A particle in a convex heptagon

The vertices are A(0, 0), B(1, 0), C(5, 2), D(6, 3), E(6, 4), F(4, 5) and G(0, 4). Bound the lowest eigenvalue λ of the continuum −∇² with hard walls.

Bounds are rounded outwards (lower ones down, upper ones up), and mean energies are rounded up. Gaps and errors come from the printed bounds.

Each side has a linear function d that vanishes on it, and a point's distance from it is d/|∇d|.

side | function | length | value at (3, 3) | length/distance
AB | d₁ = y | 1 | 3 | 1/3
BC | d₂ = 2y + 1 − x | 2√5 | 4 | 5/2
CD | d₃ = y + 3 − x | √2 | 3 | 2/3
DE | d₄ = 6 − x | 1 | 3 | 1/3
EF | d₅ = 14 − x − 2y | √5 | 5 | 1
FG | d₆ = x + 16 − 4y | √17 | 7 | 17/7
GA | d₇ = x | 4 | 3 | 4/3

The area is S = 20.5, the perimeter P = 18.246, and the last column adds up to Q = 8.5952. As 2d₂ + d₆ + d₇ = 18, the inradius is R ≤ 18/(2√5 + √17 + 1) ≤ 1.876. With j = 2.4048255… the first zero of J₀, the classical inequalities for convex regions give:

name | inequality | bound
Hersch | λ ≥ (π/2R)² | 0.7010
Makai | λ ≥ (πP/4S)² | 0.4886
Faber–Krahn | λ ≥ πj²/S | 0.8862
Pólya–Szegő | λ ≤ j²Q/2S | 1.213
Pólya | λ ≤ (πP/2S)² | 1.955

Next, |∇ψ|² = (1/3)(∂yψ)² + (1/7)(∂xψ − 2∂yψ)² + (2/21)(3∂xψ + ∂yψ)². The longest chords in these directions are (17/4)×(0, 1) (between B and (1, 17/4)), (9/5)×(1, −2) (between G and (9/5, 2/5)) and 2×(3, 1) (between E and (0, 2)). On a chord t×v, the squared derivative along v costs at least π²/t², so λ ≥ π²(16/867 + 25/567 + 1/42) ≥ 0.8522.

Barta's bound is the infimum of −∇²φ/φ for a positive φ. With φ = d₁^0.15 d₂^0.75 d₃^0.1 d₄^0.6 d₅^0.35 d₆^0.65 d₇^0.8 that ratio is

0.1275/d₁² + 0.9375/d₂² + 0.18/d₃² + 0.24/d₄² + 1.1375/d₅² + 3.8675/d₆² + 0.16/d₇² − 0.45/(d₁d₂) − 0.03/(d₁d₃) + 0.21/(d₁d₅) + 0.78/(d₁d₆) − 0.45/(d₂d₃) − 0.9/(d₂d₄) + 1.575/(d₂d₅) + 8.775/(d₂d₆) + 1.2/(d₂d₇) − 0.12/(d₃d₄) + 0.07/(d₃d₅) + 0.65/(d₃d₆) + 0.16/(d₃d₇) − 0.42/(d₄d₅) + 0.78/(d₄d₆) + 0.96/(d₄d₇) − 3.185/(d₅d₆) + 0.56/(d₅d₇) − 1.04/(d₆d₇).

Exact Bernstein coefficients on 20 triangles show it to be at least 0.691. At (2.6, 2.8), where d = (2.8, 4, 3.2, 3.4, 5.8, 7.4, 2.6), it is 0.6933. This bound is below Faber–Krahn's.

Crouzeix–Raviart elements prove λ₂ ≥ 1.97, so Temple's bound is mean − variance/(1.97 − mean). The trial states are d₁d₂d₃d₄d₅d₆d₇ times a polynomial. The mean energy and variance below belong to the polynomial that is best for Temple, and Rayleigh's upper bound has its own.

degree | terms | mean | variance | Temple | Rayleigh | gap/Rayleigh | time
0 | 1 | 1.386 | 0.883 | no bound | 1.386 | – | 6 ms
1 | 3 | 1.223 | 0.5132 | 0.535 | 1.185 | 55% | 7 ms
2 | 6 | 1.206 | 0.443 | 0.626 | 1.128 | 45% | 9 ms
4 | 15 | 1.197 | 0.2984 | 0.810 | 1.095 | 26% | 20 ms
6 | 28 | 1.2014 | 0.194 | 0.948 | 1.087 | 13% | 20 ms
8 | 45 | 1.2026 | 0.164 | 0.988 | 1.0841 | 8.9% | 40 ms

Lehmann–Goerisch with 906 quintic finite-element functions gives 1.082255 ≤ λ ≤ 1.082257. Measured from the latter, Temple's error at degree 8 is about 51 times Rayleigh's. At C, with 161.6°, ψ grows as r^1.11, but these polynomials as r².